Choosing operators to bound an ionization energy: one C–H σ bond and one lone pair of the anion C=[N-]

The anion CH₂N⁻ (SMILES C=[N-]). Bond lengths in Å: C–H3 1.20. We keep 4 electrons in 3 atom-centred combinations of RHF/cc-pVDZ orbitals, and freeze the other 12. They are 1 = sp(C→H3), 2 = s(H3), 3 = p(N).

Let a_p and b_p remove an up and a down electron from orbital p, and E_pq = a_p†a_q + b_p†b_q. Then H = Σ h_pq E_pq + ½ Σ (pq|rs) (E_pq E_rs − δ_qr E_ps) is defined by these rounded integrals, with h_pq = h_qp and (pq|rs) = (qp|rs) = (rs|pq). Any others are set to zero. That can drop small repulsion integrals, apart from their mean field, which we add to h. With that and the rounding, this H is only a model of the active space. Energies are in millihartree.
h11 = −1362, h22 = −1139, h33 = −1214, h12 = −349, h13 = 133, h23 = −31
(11|11) = 791, (11|22) = 463, (11|33) = 357, (22|22) = 729, (22|33) = 241, (33|33) = 632
(12|12) = 14, (13|13) = 9, (23|23) = 2
(11|13) = 22, (22|12) = 18, (22|13) = 11, (22|23) = −17, (33|12) = −14, (33|13) = −6, (33|23) = −10
(12|13) = 3

Let E₁ be the lowest energy of this finite-basis H for 4 electrons with total spin 0 (sector 1), and E₂ that for 3 electrons with total spin 1/2 (sector 2), in the same orbitals. To bound E₂ − E₁ we need both energies from both sides. ⟨H⟩ is linear in the moments γ_pq = ⟨E_pq⟩ and Γ(pq|rs) = ⟨E_pq E_rs⟩ − δ_qr γ_ps, the spin-free one- and two-electron reduced density matrices (RDMs). As H is real, we can take the state to be real, with γ_pq = γ_qp and Γ(pq|rs) = Γ(rs|pq) = Γ(qp|sr). Minimizing ⟨H⟩ over all values of the moments that meet a chosen set of necessary conditions is a semidefinite program, and gives a lower bound (the variational 2-RDM method, or bootstrap).

Our operators are the excitations E_pq, the triplet excitations M_pq = √6 b_p†a_q, the singlet pairs S_pq = b_q a_p + b_p a_q, the triplet pairs T_pq = √6 a_q a_p, the hole pairs S† and T†, and c_p = √2 a_p and c†. The square roots only clear fractions. Averaging a state over all directions of its spin leaves γ and Γ unchanged, so we always do so, for trial states too. Then γ and Γ determine the averages of our operators' products. Normal ordering gives
⟨M_pq†M_rs⟩ = 3δ_pr γ_qs − Γ(qp|rs) − 2Γ(qs|rp)
⟨S_pq†S_rs⟩ = Γ(pr|qs) + Γ(ps|qr)
For holes, add 2δ_pq w_rs + 2δ_rs w_pq − δ_ps w_rq − δ_rq w_ps to each Γ(pq|rs), where w = δ − γ.

The N-representability conditions that we impose are:
- Sum rules, two for the number of electrons and one for the total spin: in sector 1, Σ γ_pp = 4, Σ_r Γ(pq|rr) = 3γ_pq and Σ_r Γ(pr|rq) = 0, and in sector 2, Σ γ_pp = 3, Σ_r Γ(pq|rr) = 2γ_pq and Σ Γ(pq|qp) = 0.
- Box bounds: 0 ≤ γ_pp ≤ 2, 0 ≤ Γ(pp|qq) ≤ 4, and any other γ is within ±1 and Γ within ±2.
- ⟨A†A⟩ ≥ 0 for each single operator A above.
- The square O†O has ⟨O†O⟩ ≥ 0 for every real combination O of the operators in a chosen basis, so that their moment matrix ⟨A†B⟩ is positive semidefinite. It has a block for each type of operator, and the constant 1 counts as type E. Complete blocks give the P (S, T), Q (S†, T†) and G (E, M) conditions. With only two holes, as in sector 1, Q alone would already be exact.

This H is small enough to diagonalize, so we do that first. To make a trial state for each sector, we take the main kets of its exact lowest state, and optimize and round their amplitudes. Each trial state, which we don't normalize, gives an upper bound. In its kets, pq creates the singlet pair a_p†b_q† + a_q†b_p†, pp creates a_p†b_p†, and a lone p creates a_p†.
ψ₁ = 100|12 33⟩ + 87|22 33⟩ + 77|11 33⟩ + 36|11 23⟩ − 35|13 22⟩ + 9|11 22⟩
Its energy is U₁ ≈ −3319.220, and its correlation energy, counted from the determinant of its most occupied natural orbitals, is 14.0. The orbitals hold 1.03, 1.11 and 1.87 electrons, each rounded separately.

ψ₂ = 100|12 3⟩ + 99|11 3⟩ + 75|22 3⟩ + 29|33 2⟩ + 28|11 2⟩ + 28|33 1⟩ − 20|22 1⟩ − 14|13 2⟩
Its energy is U₂ ≈ −3265.728, and its correlation energy, counted from the determinant of its most occupied natural orbitals, is 15.5. The orbitals hold 1.10, 0.89 and 1.01 electrons. We also solve each sector with complete blocks beforehand, and use those bounds and the exact energies to decide when to stop.

Each sector's gap is its U minus its lower bound, a gain is a rise of that bound, and the window on E₂ − E₁ is the sum of the two gaps. We use one basis for both sectors. We start with an empty basis. The bounds are then −4039 and −4158.

At each step we look for single operators or groups of up to three that would rule out either sector's minimizer, and shortlist them by cheap estimates that use the trial states. We try each candidate by solving both sectors again, and keep the one that narrows the window most per operator. Those that we show or work through are picked afterwards: the winner, the best for each sector alone, and a sample that favours the better ones. We give each with the lowest eigenvalue that its block would have at each sector's minimizer. It can gain only where that is negative. Choices are made before rounding, and ties or very near ties are broken arbitrarily. Gains, losses and computed bounds follow from the rounded gaps, so a very small gain or loss shows as zero. Moments, matrix entries, weights and other diagnostics are each rounded from unrounded values, so they can disagree in the last digits, or show as zero when small. Numbers are computed in floating point unless they are called proved. Proved bounds are rounded outwards, and their differences come from the printed numbers. By the minimizer we mean the optimal moments, taken near their analytic centre if they aren't unique.

The dual solution is a certificate: it writes ⟨H⟩ as the bound plus nonnegative terms, such as weighted squares. A term's slack is its value in ψ, so the slacks add up to the gap and show where the bound, or ψ, falls short. In a tight certificate, an operator's square can therefore have a large weight only if the operator nearly annihilates ψ. A certificate's split into squares isn't unique, so squares that we quote in different places can come from different splits.

Step 1. The gaps are 720 and 892. We try 16 candidates, and show 7.
Sector 2. The off-diagonal moments that lower the minimizer's energy most, relative to ψ₂, are γ13 = −1 (−0.28 in ψ₂; coefficient 266 in ⟨H⟩, counting every term with this moment), Γ(12|22) = −2 (0.40 in ψ₂; coefficient 36 in ⟨H⟩) and Γ(11|13) = −2 (−0.15 in ψ₂; coefficient 44 in ⟨H⟩).
The minimizer in sector 2 has Γ(13|33) = 2 (−0.16 in ψ₂; coefficient −12 in ⟨H⟩), γ13 = −1 (−0.28 in ψ₂; coefficient 266 in ⟨H⟩), γ11 = 1, γ33 = 1, Γ(11|33) = 1, Γ(13|31) = 0 and Γ(33|33) = 0. For O = M31 + 0.9 M33,
⟨O†O⟩ = [3γ11 − 2Γ(11|33) − Γ(13|31)] + 0.81[3γ33 − 3Γ(33|33)] + 1.8[3γ13 − 3Γ(13|33)] = 1.00 + 2.43 − 16.20 = −12.77, against 3.2 in ψ₂.
add | eigenvalue in sector 1 | in sector 2 | gain in sector 1 | in sector 2
E11, E12 | −1.5 | −2.5 | 57 | 74
E11, E13 | −2.0 | −2.0 | 112 | 96
M11, M21, M31 | −7.1 | −10 | 176 | 180
M31, M33 | −6.0 | −7.1 | 90 | 79
S11, S13 | −3.5 | −3.5 | 108 | 108
c1, c2, c3 | −0.73 | −1.0 | 164 | 204
c1†, c3† | −0.62 | 0 | 195 | 0
We keep c1, c2 and c3. The operator c1 − 1.1 c2 takes an electron from the antibonding combination of sp(C→H3) and s(H3), φ1 − 1.1φ2 (where φ_p is orbital p), which holds only 0.06 electrons. So its square averages to only 0.13 in ψ₂, against 1.1 for c1 alone. The new certificate in sector 2 has c1 in the square of c1 − 0.72 c2 + 0.28 c3, with weight 342, and its cross terms with c1 supply −494 of the coefficient −698 of γ12 in ⟨H⟩.

Step 2. The gaps are 556 and 688. We try 16 candidates, and show 9.
The minimizer in sector 1 has Γ(12|13) = −2 (−0.16 in ψ₁; coefficient 6 in ⟨H⟩), γ11 = 1.19, γ22 = 1, Γ(11|22) = 1.19, Γ(11|33) = 2, Γ(12|21) = 0.61 and Γ(13|31) = −1. For O = M12 − M31,
⟨O†O⟩ = [3γ22 − 2Γ(11|22) − Γ(12|21)] + [3γ11 − 2Γ(11|33) − Γ(13|31)] + 6Γ(12|13) = 0.01 + 0.57 − 12.00 = −11.42, against 0.6 in ψ₁.
add | eigenvalue 1 | eigenvalue 2 | gain 1 | gain 2
E11, E13 | −1.8 | −2.0 | 105 | 96
M11, M21 | −4.6 | −3.5 | 58 | 42
M11, M21, M31 | −10 | −10 | 208 | 195
M11, M31 | −4.6 | −4.1 | 89 | 71
M12, M31 | −5.7 | −4.5 | 12 | 9
M31, M33 | −5.4 | −7.1 | 77 | 79
S11, S12 | −2.7 | −4.0 | 50 | 72
S11, S13 | −3.1 | −3.5 | 85 | 106
S12†, S22† | −3.3 | −6.0 | 70 | 108
We keep M11, M21 and M31. The operator M11 − 2.7 M31 puts an electron into the combination of orbitals φ1 − 2.7φ3, which already holds 2.00 electrons. So its square averages to only 0.019 in ψ₁, against 1.7 for M11 alone. The new certificate in sector 1 has M11 in the square of M31 − 0.9 M11 − 0.64 M21, with weight 10.

Step 3. The gaps are 348 and 493. We try 14 candidates, and show 9.
Sector 2. Off the diagonal, the energy is lowered most by γ13 = −1 (−0.28 in ψ₂; coefficient 266 in ⟨H⟩), γ12 = 1 (0.93 in ψ₂; coefficient −698 in ⟨H⟩), Γ(22|23) = 1.36 (−0.01 in ψ₂; coefficient −34 in ⟨H⟩) and Γ(13|22) = −2 (−0.25 in ψ₂; coefficient 22 in ⟨H⟩).
The minimizer in sector 2 has Γ(12|31) = 2 (−0.26 in ψ₂; coefficient 6 in ⟨H⟩), γ11 = 1, γ22 = 1, Γ(11|11) = 0, Γ(11|23) = −1.36, Γ(22|33) = 1 and Γ(23|32) = 1. For O = M32 + 0.6 M11,
⟨O†O⟩ = [3γ22 − 2Γ(22|33) − Γ(23|32)] + 0.36[3γ11 − 3Γ(11|11)] − 1.2[Γ(11|23) + 2Γ(12|31)] = 0.00 + 1.08 − 3.17 = −2.09, against 2.6 in ψ₂.
add | eigenvalue 1 | eigenvalue 2 | gain 1 | gain 2
E13, E22, E31 | −3.4 | −3.7 | 82 | 64
E22, E31 | −1.4 | −1.6 | 62 | 37
M12 | −8.6 | −7.1 | 123 | 38
M12, M13 | −12 | −11 | 157 | 73
M23 | −0.55 | −2.0 | 0 | 16
M32 | −1.4 | −1.6 | 7 | 17
S11†, S23†, S33† | −7.3 | −6.2 | 52 | 44
T12, T23 | −1.6 | −1.6 | 50 | 0
c1†, c3† | −0.54 | 0 | 50 | 0
We keep M12, which moves an electron from s(H3) to sp(C→H3) and flips its spin. The operator M12 − M11 takes an electron from the antibonding combination of s(H3) and sp(C→H3), φ2 − φ1, which holds only 0.15 electrons. So its square averages to only 0.41 in ψ₁, against 1.4 for M12 alone. The new certificate in sector 1 has M12 in the square of M12 − 0.64 M11 − 0.03 M21 + …, with weight 70, and its cross terms with M12 supply −268 of the coefficient −698 of γ12 in ⟨H⟩.

Step 4. The gaps are 224.5 and 455. We try 13 candidates, and show 8.
Sector 2. Slack in each block or other part of the certificate, leaving out any that rounds to zero: box bounds 282, single operators 102, M 17, c 54.
The minimizer in sector 1 has Γ(13|22) = −2 (−0.53 in ψ₁; coefficient 22 in ⟨H⟩), γ22 = 1.17, Γ(11|22) = 1.28, Γ(12|21) = 0.08, Γ(12|23) = 1, Γ(22|33) = 1.65 and Γ(23|32) = −0.67. For O = M12 − M32,
⟨O†O⟩ = [3γ22 − 2Γ(11|22) − Γ(12|21)] + [3γ22 − 2Γ(22|33) − Γ(23|32)] + 2[Γ(12|23) + 2Γ(13|22)] = 0.87 + 0.88 − 6.00 = −4.25, against 0.53 in ψ₁.
add | eigenvalue 1 | eigenvalue 2 | gain 1 | gain 2
E21, E33 | −0.082 | −1.6 | 0.4 | 70
M13 | −5.9 | −6.4 | 33.7 | 35
M22 | −0.62 | −2.7 | 36.8 | 69
M23, M32 | −5.4 | −7.3 | 98.2 | 77
M32 | −2.9 | −4.8 | 47.6 | 50
M33 | −0.50 | −2.5 | 36.8 | 23
S11†, S23†, S33† | −5.4 | −4.7 | 48.3 | 40
S12†, S22† | −0.34 | −3.0 | 9.9 | 80
We keep M22, which flips the spin in s(H3). The operator M22 − 0.9 M21 takes an electron from the antibonding combination of s(H3) and sp(C→H3), φ2 − 0.9φ1, which holds only 0.06 electrons. So its square averages to only 0.18 in ψ₂, against 1.8 for M22 alone. The new certificate in sector 2 has M22 in the square of M21 − 0.89 M22 + 0.84 M11 − 0.73 M12, with weight 45, and its cross terms with M22 supply −241 of the coefficient −698 of γ12 in ⟨H⟩.

Step 5. The gaps are 187.7 and 386. We try 12 candidates, and show 6.
The minimizer in sector 2 has Γ(13|22) = −2 (−0.25 in ψ₂; coefficient 22 in ⟨H⟩), γ22 = 1, Γ(11|22) = 1, Γ(12|21) = −0.51, Γ(12|23) = 0.38, Γ(22|33) = 1 and Γ(23|32) = 1. For O = M32 − 0.8 M12,
⟨O†O⟩ = [3γ22 − 2Γ(22|33) − Γ(23|32)] + 0.64[3γ22 − 2Γ(11|22) − Γ(12|21)] + 1.6[Γ(12|23) + 2Γ(13|22)] = 0.00 + 0.97 − 5.79 = −4.82, against 1.4 in ψ₂.
add | eigenvalue 1 | eigenvalue 2 | gain 1 | gain 2
M13 | −5.4 | −5.6 | 107.0 | 42
M13, M23, M33 | −8.7 | −8.9 | 178.3 | 229
M23 | −3.5 | −6.0 | 23.5 | 36
M32 | −4.7 | −5.3 | 128.4 | 98
S11, S23, S33 | −3.6 | −5.4 | 31.1 | 46
S11†, S13†, S33† | −4.3 | −5.4 | 109.3 | 101
We keep M32, which moves an electron from s(H3) to p(N) and flips its spin. The operator M32 − 0.4 M12 puts an electron into the combination of orbitals φ3 − 0.4φ1, which already holds 2.00 electrons. So its square averages to only 0.0039 in ψ₁, against 0.20 for M32 alone. The new certificate in sector 1 has M32 in the square of M32 + 0.68 M31 − 0.66 M12 + 0.04 M22 + …, with weight 57, and its cross terms with M32 supply −14 of the coefficient −34 of Γ(22|23) in ⟨H⟩.

Step 6. The gaps are 59.3 and 287.6. We try 10 candidates, and show 7.
The minimizer in sector 1 has Γ(23|23) = −2 (0.04 in ψ₁; coefficient 2 in ⟨H⟩), γ22 = 1.24, γ33 = 1.60, Γ(22|33) = 1.95 and Γ(23|32) = −0.56. For O = M32 − 0.9 M23,
⟨O†O⟩ = [3γ22 − 2Γ(22|33) − Γ(23|32)] + 0.81[3γ33 − 2Γ(22|33) − Γ(23|32)] + 5.4Γ(23|23) = 0.38 + 1.18 − 10.80 = −9.24, against 2.4 in ψ₁.
add | eigenvalue 1 | eigenvalue 2 | gain 1 | gain 2
M13 | −4.9 | −5.7 | 51.5 | 50.4
M23 | −5.4 | −6.5 | 38.0 | 68.9
S11, S23, S33 | −2.3 | −5.5 | 10.9 | 79.8
S22, S33 | −2.4 | −4.0 | 2.5 | 4.0
S23, S33 | 0.61 | −3.2 | 0.0 | 61.7
S11†, S22† | −0.43 | −0.89 | 33.3 | 74.1
S22†, S33† | −4.0 | −4.0 | 4.0 | 4.0
We keep M23, which moves an electron from p(N) to s(H3) and flips its spin.

Step 7. The gaps are 21.32 and 218.7. We try 9 candidates, and show 7.
The minimizer in sector 2 has Γ(13|13) = −2 (0.04 in ψ₂; coefficient 9 in ⟨H⟩). For A = S33†, B = S11† and C = S23†,
⟨A†A⟩ = 4 − 4γ33 + 2Γ(33|33) = 0
⟨A†B⟩ = 2Γ(13|13) = −4, ⟨B†B⟩ = 4 − 4γ11 + 2Γ(11|11) = 0
⟨A†C⟩ = −2γ23 + 2Γ(23|33) = −1.63, ⟨B†C⟩ = 2Γ(12|13) = −0.40, ⟨C†C⟩ = 2 − γ22 − γ33 + Γ(22|33) + Γ(23|32) = 0.77
So O = A + 0.9B + 0.4C has ⟨O†O⟩ = −8.7, against 0.48 in ψ₂.
add | eigenvalue 1 | eigenvalue 2 | gain 1 | gain 2
E13, E23, E31 | −1.6 | −0.31 | 17.60 | 2.5
E13, E31 | −1.4 | −0.28 | 13.36 | 2.0
M13 | −5.2 | −6.5 | 19.99 | 114.8
M33 | 0 | −3.8 | 0.00 | 28.0
S11, S23, S33 | −2.1 | −4.6 | 10.18 | 42.4
S11†, S23†, S33† | −3.7 | −4.4 | 20.34 | 37.1
S11†, S33† | −3.7 | −4.0 | 17.97 | 18.0
We keep M13, which moves an electron from p(N) to sp(C→H3) and flips its spin. To see why M13 and M23 go together, note that M13|12 3⟩ = −M23|11 3⟩. These kets have amplitudes 100 and 99 in ψ₂, so they cancel in M13 + M23. Its square averages to 0.35 in ψ₂, against 1.3 for M13 alone. The new certificate in sector 2 has M13 in the square of M13 + 0.76 M23 + 0.14 M22 − 0.03 M31 + …, with weight 58, and its cross terms with M13 supply all of the coefficient 9 of Γ(13|13) in ⟨H⟩.

Step 8. The gaps are 1.329 and 103.9. We try 13 candidates, and show 9.
The minimizer in sector 2 has Γ(23|33) = −0.46 (−0.11 in ψ₂; coefficient −20 in ⟨H⟩), Γ(22|33) = 0.99, Γ(23|32) = −0.47 and Γ(33|33) = 0.05. For O = S33 + 0.8 S23,
⟨O†O⟩ = 2Γ(33|33) + 0.64[Γ(22|33) + Γ(23|32)] + 3.2Γ(23|33) = 0.10 + 0.33 − 1.47 = −1.04, against 0.02 in ψ₂.
add | eigenvalue 1 | eigenvalue 2 | gain 1 | gain 2
M33 | 0 | −1.5 | 0.000 | 72.2
S12, S22 | 0.083 | −0.28 | 0.000 | 10.8
S13, S23, S33 | 0.027 | −0.74 | 0.000 | 14.5
S23, S33 | 0.94 | −0.63 | 0.000 | 14.0
S11†, S33† | −0.0094 | −0.019 | 1.006 | 0.7
S12†, S22† | −0.011 | −0.31 | 1.133 | 12.8
S12†, S33† | −0.011 | −0.000085 | 1.325 | 0.0
S13†, S33† | −0.012 | −0.23 | 1.189 | 11.9
S22†, S33† | −0.0094 | −0.021 | 0.972 | 0.8
We keep M33, which flips the spin in p(N).

Step 9. The gaps are 1.329 and 31.7. We try 14 candidates, and show 9.
Sector 2. Slack by part: single operators 7.6, M 24.1.
Sector 2. Terms with most slack, taking at most one from each block: the square of M21 + 0.47 M11 + 0.37 M23 − 0.36 M22 + … with weight 65 has 11; the square of S33† with weight 66 has 8.
The minimizer in sector 2 has γ13 = −0.38 (−0.28 in ψ₂; coefficient 266 in ⟨H⟩), Γ(33|33) = 0.04 (0.08 in ψ₂), γ11 = 1.08, γ33 = 1.020, Γ(11|33) = 1.01, Γ(13|31) = −0.25 and Γ(13|33) = −0.18. For O = S33† − 0.5 S13†,
⟨O†O⟩ = [4 − 4γ33 + 2Γ(33|33)] + 0.25[2 − γ11 − γ33 + Γ(11|33) + Γ(13|31)] − [2Γ(13|33) − 2γ13] = 0.00 + 0.17 − 0.40 = −0.23, against 0.004 in ψ₂.
add | eigenvalue 1 | eigenvalue 2 | gain 1 | gain 2
S11†, S12† | −0.010 | 0.084 | 1.156 | 0.0
S11†, S22† | −0.011 | 0.10 | 0.663 | 0.0
S11†, S33† | −0.0094 | −0.000076 | 1.006 | 0.0
S12†, S22† | −0.011 | −0.13 | 1.133 | 1.2
S12†, S33† | −0.011 | −0.0034 | 1.325 | 0.2
S13†, S22†, S33† | −0.012 | −0.22 | 1.210 | 12.2
S13†, S33† | −0.012 | −0.19 | 1.189 | 10.1
S22†, S33† | −0.0094 | −0.038 | 0.972 | 1.8
S23†, S33† | −0.011 | −0.078 | 1.246 | 3.5
We keep S13† and S33†. Note that S33†|11 2⟩ = 2 S13†|12 3⟩. These kets have amplitudes 28 and 100 in ψ₂, so they cancel in S33† − 0.56 S13†. Its square averages to 0.0091 in ψ₂, against 0.11 for S33† alone. The new certificate in sector 2 has S13† in the square of S33† − 0.36 S13†, with weight 74, and its cross terms with S13† supply 106 of the coefficient 266 of γ13 in ⟨H⟩.

Step 10. The gaps are 0.140 and 21.57. We try 11 candidates, and show 7.
Sector 2. Slack by part: box bounds 1.2, single operators 1.2, M 18.6, S† 0.6.
The minimizer in sector 2 has Γ(22|22) = 0 (0.29 in ψ₂), Γ(11|22) = 0.78, Γ(12|21) = 0.30 and Γ(12|22) = 0.33. For O = S22 − 0.5 S12,
⟨O†O⟩ = 2Γ(22|22) + 0.25[Γ(11|22) + Γ(12|21)] − 2Γ(12|22) = 0.00 + 0.27 − 0.66 = −0.39, against 0.063 in ψ₂.
add | eigenvalue 1 | eigenvalue 2 | gain 1 | gain 2
S11, S22 | 0.27 | −0.27 | 0.000 | 5.66
S12, S22 | 0.076 | −0.32 | 0.000 | 10.33
S11† | −0.0011 | −0.021 | 0.112 | 0.88
S12† | −0.0036 | −0.00057 | 0.136 | 0.04
S22† | −0.0017 | −0.041 | 0.021 | 2.06
S22†, S23† | −0.0050 | −0.062 | 0.136 | 3.22
S23† | −0.0024 | −0.017 | 0.125 | 0.74
We keep S12 and S22. Note that S22|22 3⟩ = S12|12 3⟩. These kets have amplitudes 75 and 100 in ψ₂, so they cancel in S22 − 0.75 S12. Its square averages to 0.017 in ψ₂, against 0.58 for S22 alone. The new certificate in sector 2 has S12 in the square of S22 − 0.64 S12, with weight 49.

Step 11. The gaps are 0.140 and 11.24. We try 14 candidates, and show 9.
Sector 1. Slack by part: M 0.135, S† 0.005.
Sector 1. Terms with most slack: the square of M31 − 0.62 M12 − 0.51 M21 − 0.35 M32 + … with weight 65 has 0.132.
Sector 2. Slack by part: M 9.9, S 1.0, S† 0.3.
The minimizer in sector 2 has Γ(23|23) = −0.094 (−0.03 in ψ₂; coefficient 2 in ⟨H⟩), Γ(22|22) = 0.25 (0.29 in ψ₂), Γ(33|33) = 0.04 (0.08 in ψ₂), Γ(11|22) = 0.69, Γ(12|21) = 0.52, Γ(12|22) = 0.38 and Γ(13|23) = 0.02. For O = S22 + S33 − 0.6 S12,
⟨O†O⟩ = 2Γ(22|22) + 2Γ(33|33) + 0.36[Γ(11|22) + Γ(12|21)] + 4Γ(23|23) − 2.4Γ(12|22) − 2.4Γ(13|23) = 0.50 + 0.08 + 0.44 − 0.38 − 0.91 − 0.05 = −0.32, against 0.088 in ψ₂.
add | eigenvalue 1 | eigenvalue 2 | gain 1 | gain 2
S11 | 0.0089 | −0.034 | 0.000 | 2.69
S13 | 0.027 | −0.038 | 0.000 | 2.41
S33 | 0.072 | −0.15 | 0.000 | 2.90
S11†, S12† | −0.010 | −0.077 | 0.136 | 2.92
S11†, S12†, S22† | −0.012 | −0.12 | 0.136 | 5.10
S12† | −0.0036 | −0.012 | 0.136 | 1.07
S12†, S22† | −0.010 | −0.12 | 0.136 | 3.69
S22† | −0.0017 | −0.050 | 0.021 | 2.88
S22†, S23† | −0.0050 | −0.073 | 0.136 | 3.16
We keep S33, which takes a singlet pair from p(N).

Step 12. The gaps are 0.140 and 8.34. We try 13 candidates, and show 6.
Sector 2. Terms with most slack: the square of M12 + 0.57 M22 − 0.53 M13 − 0.51 M11 + … with weight 63 has 3.4.
Sector 2. Off the diagonal, the energy is lowered most by γ13 = −0.287 (−0.279 in ψ₂; coefficient 266 in ⟨H⟩), γ23 = 0.025 (−0.002 in ψ₂; coefficient −62 in ⟨H⟩), Γ(22|23) = 0.03 (−0.01 in ψ₂; coefficient −34 in ⟨H⟩) and Γ(12|22) = 0.376 (0.401 in ψ₂; coefficient 36 in ⟨H⟩).
The minimizer in sector 2 has Γ(33|33) = 0.061 (0.078 in ψ₂) and γ13 = −0.287 (−0.279 in ψ₂; coefficient 266 in ⟨H⟩). For A = S33†, B = S13† and C = S22†,
⟨A†A⟩ = 4 − 4γ33 + 2Γ(33|33) = 0.1195
⟨A†B⟩ = −2γ13 + 2Γ(13|33) = 0.2663, ⟨B†B⟩ = 2 − γ11 − γ33 + Γ(11|33) + Γ(13|31) = 0.593
⟨A†C⟩ = 2Γ(23|23) = −0.045, ⟨B†C⟩ = 2Γ(12|32) = 0.069, ⟨C†C⟩ = 4 − 4γ22 + 2Γ(22|22) = 0.86
So O = A − 0.5B + 0.1C has ⟨O†O⟩ = −0.0059, against 0.0041 in ψ₂.
add | eigenvalue 1 | eigenvalue 2 | gain 1 | gain 2
S23 | 0.0007 | −0.072 | 0.000 | 2.85
S11†, S12† | −0.010 | −0.049 | 0.136 | 0.93
S11†, S12†, S22† | −0.012 | −0.079 | 0.136 | 2.59
S12† | −0.0036 | −0.00067 | 0.136 | 0.07
S12†, S22† | −0.010 | −0.075 | 0.136 | 1.36
S22† | −0.0017 | −0.0056 | 0.021 | 0.48
We keep S23, which takes a singlet pair from s(H3) and p(N). Note that S33|33 1⟩ = −2 S23|12 3⟩. These kets have amplitudes 28 and 100 in ψ₂, so they cancel in S33 + 0.56 S23. Its square averages to 0.014 in ψ₂, against 0.16 for S33 alone. The new certificate in sector 2 has S23 in the square of S22 − 0.74 S12 − 0.58 S23 − 0.46 S33, with weight 37.

Step 13. The gaps are 0.140 and 5.49. We try 11 candidates, and show 5.
Sector 2. Slack by part: M 4.4, S 0.6, S† 0.5.
Sector 2. Terms with most slack: the square of M12 − 0.66 M13 + 0.5 M22 − 0.5 M23 + … with weight 58 has 2.0; the square of S22 − 0.66 S12 + 0.28 S33 − 0.12 S23 with weight 84 has 0.6; the square of S33† − 0.42 S13† with weight 121 has 0.45.
Sector 2. Off the diagonal, the energy is lowered most by γ13 = −0.297 (−0.279 in ψ₂; coefficient 266 in ⟨H⟩), Γ(12|22) = 0.373 (0.401 in ψ₂; coefficient 36 in ⟨H⟩) and Γ(12|12) = 0.32 (0.36 in ψ₂; coefficient 14 in ⟨H⟩).
The minimizer in sector 2 has Γ(22|22) = 0.255 (0.29 in ψ₂), Γ(12|13) = −0.145 (−0.120 in ψ₂; coefficient 6 in ⟨H⟩), Γ(11|11) = 0.475 (0.51 in ψ₂), Γ(12|12) = 0.323, Γ(22|23) = −0.010, Γ(22|33) = 0.88 and Γ(23|32) = −0.53. For O = S22 − 0.8 S11 − 0.6 S23,
⟨O†O⟩ = 2Γ(22|22) + 1.28Γ(11|11) + 0.36[Γ(22|33) + Γ(23|32)] − 3.2Γ(12|12) − 2.4Γ(22|23) + 1.92Γ(12|13) = 0.510 + 0.608 + 0.126 − 1.034 + 0.024 − 0.278 = −0.044, against 0.0052 in ψ₂.
add | eigenvalue 1 | eigenvalue 2 | gain 1 | gain 2
S11 | 0.0007 | −0.023 | 0.000 | 1.02
S11†, S12†, S22† | −0.012 | −0.072 | 0.136 | 1.89
S12† | −0.0036 | −0.0014 | 0.136 | 0.14
S22† | −0.0017 | −0.0041 | 0.021 | 0.40
S23† | −0.0024 | −0.0028 | 0.125 | 0.06
We keep S11, which takes a singlet pair from sp(C→H3). Note that S22|22 3⟩ = S11|11 3⟩. These kets have amplitudes 75 and 99 in ψ₂, so they cancel in S22 − 0.76 S11. Its square averages to 0.082 in ψ₂, against 0.58 for S22 alone. The new certificate in sector 2 has S11 in the square of S22 − 0.72 S11 − 0.7 S23 − 0.22 S33 + …, with weight 37.

Step 14. The gaps are 0.140 and 4.47. We try 10 candidates, and show 8.
The minimizer in sector 2 has Γ(12|22) = 0.379 (0.401 in ψ₂; coefficient 36 in ⟨H⟩) and Γ(22|22) = 0.258 (0.291 in ψ₂). For A = S12†, B = S22†, C = S33† and D = S11†,
⟨A†A⟩ = 2 − γ11 − γ22 + Γ(11|22) + Γ(12|21) = 1.16
⟨A†B⟩ = −2γ12 + 2Γ(12|22) = −1.066, ⟨B†B⟩ = 4 − 4γ22 + 2Γ(22|22) = 0.94
⟨A†C⟩ = 2Γ(13|23) = −0.045, ⟨B†C⟩ = 2Γ(23|23) = −0.077, ⟨C†C⟩ = 4 − 4γ33 + 2Γ(33|33) = 0.10
⟨A†D⟩ = −2γ12 + 2Γ(11|12) = −0.78, ⟨B†D⟩ = 2Γ(12|12) = 0.65, ⟨C†D⟩ = 2Γ(13|13) = 0.05, ⟨D†D⟩ = 4 − 4γ11 + 2Γ(11|11) = 0.60
So O = A + B + 0.7C + 0.1D has ⟨O†O⟩ = −0.17, against 0.007 in ψ₂.
add | eigenvalue 1 | eigenvalue 2 | gain 1 | gain 2
S13 | 0 | −0.076 | 0.000 | 3.05
S11† | −0.0011 | −0.011 | 0.112 | 0.52
S11†, S12†, S22† | −0.012 | −0.084 | 0.136 | 1.73
S12† | −0.0036 | −0.00015 | 0.136 | 0.01
S12†, S22† | −0.010 | −0.074 | 0.136 | 0.98
S22† | −0.0017 | −0.0075 | 0.021 | 0.68
S23† | −0.0024 | −0.000068 | 0.125 | 0.00
T12†, T23† | 0 | −0.031 | 0.000 | 0.40
We keep S13, which takes a singlet pair from sp(C→H3) and p(N). The new certificate in sector 2 has S13 in the square of S33 − 0.82 S22 + 0.56 S11 + 0.47 S13 + …, with weight 51.

Step 15. The gaps are 0.140 and 1.421. We try 9 candidates, and show 7.
The minimizer in sector 1 has Γ(13|23) = −0.0500 (−0.0466 in ψ₁; coefficient 0 in ⟨H⟩) and Γ(13|13) = 0.0375 (0.0405 in ψ₁; coefficient 9 in ⟨H⟩). For A = S33†, B = S11† and C = S12†,
⟨A†A⟩ = 4 − 4γ33 + 2Γ(33|33) = 0.008
⟨A†B⟩ = 2Γ(13|13) = 0.075, ⟨B†B⟩ = 4 − 4γ11 + 2Γ(11|11) = 0.780
⟨A†C⟩ = 2Γ(13|23) = −0.100, ⟨B†C⟩ = −2γ12 + 2Γ(11|12) = −0.899, ⟨C†C⟩ = 2 − γ11 − γ22 + Γ(11|22) + Γ(12|21) = 1.033
So O = A + 0.7B + 0.7C has ⟨O†O⟩ = −0.020, against less than 0.0001 in ψ₁.
add | eigenvalue 1 | eigenvalue 2 | gain 1 | gain 2
S11†, S12† | −0.010 | −0.026 | 0.136 | 0.632
S11†, S12†, S22† | −0.012 | −0.039 | 0.136 | 0.866
S11†, S22† | −0.0018 | −0.018 | 0.136 | 0.404
S12† | −0.0036 | −0.0023 | 0.136 | 0.166
S12†, S22† | −0.010 | −0.035 | 0.136 | 0.834
S22†, S23† | −0.0050 | −0.0038 | 0.136 | 0.280
S23† | −0.0024 | −0.0012 | 0.125 | 0.018
We keep S12† and S22†.

With 22 operators added, the gaps are 0.004 and 0.587. We stop here, because little is left to gain in this way. Complete blocks would leave 0.004 and 0.405. This is what each of the earlier choices is now worth:
operators | loss in sector 1 if removed | in sector 2
c1, c2, c3 | 0.000 | 0.000
M11, M21, M31 | 0.351 | 54.0
M12 | 5.99 | 18.83
M22 | 0.000 | 1.162
M32 | 0.015 | 0.353
M23 | 0.065 | 0.961
M13 | 0.413 | 1.311
M33 | 0.000 | 0.047
S13†, S33† | 0.192 | 13.22
S12, S22 | 0.000 | 11.93
S33 | 0.000 | 3.85
S23 | 0.000 | 1.175
S11 | 0.000 | 3.29
S13 | 0.000 | 2.90

The sum-of-squares certificate for the conditions that we chose, rounded to rational numbers and verified in exact arithmetic, proves E₁ ≥ −3319.225. These are some of its main squares:
weight | operator | slack
171 | M22 + 0.49 M12 − 0.31 M21 + 0.29 M11 + … | 0.001
131 | S22† + 0.71 S12† − 0.17 S13† | 0.001
103 | M12 − 0.57 M11 − 0.4 M32 − 0.3 M13 + … | 0.0002
41 | M21 + 0.67 M11 + 0.31 M23 + 0.29 M32 + … | 0.001

The sum-of-squares certificate for the conditions that we chose, rounded to rational numbers and verified in exact arithmetic, proves E₂ ≥ −3266.315. These are some of its main squares:
weight | operator | slack
149 | S22 − 0.47 S11 − 0.32 S12 − 0.27 S23 + … | 0.01
91 | M21 − 0.91 M22 − 0.53 M12 + 0.37 M11 + … | 0.24
28 | M12 − 0.43 M11 − 0.33 M13 + 0.28 M22 + … | 0.10
17 | S22† + 0.96 S12† + 0.26 S13† | 0.05

With the trial states, we have proved −3319.225 ≤ E₁ ≤ −3319.220 and −3266.315 ≤ E₂ ≤ −3265.727, and so 52.905 ≤ E₂ − E₁ ≤ 53.498. In particular, sector 1 is the lower. This holds for this rounded H, and is not a bound for the real molecule. Our earlier diagonalization gave E₂ − E₁ ≈ 53.480.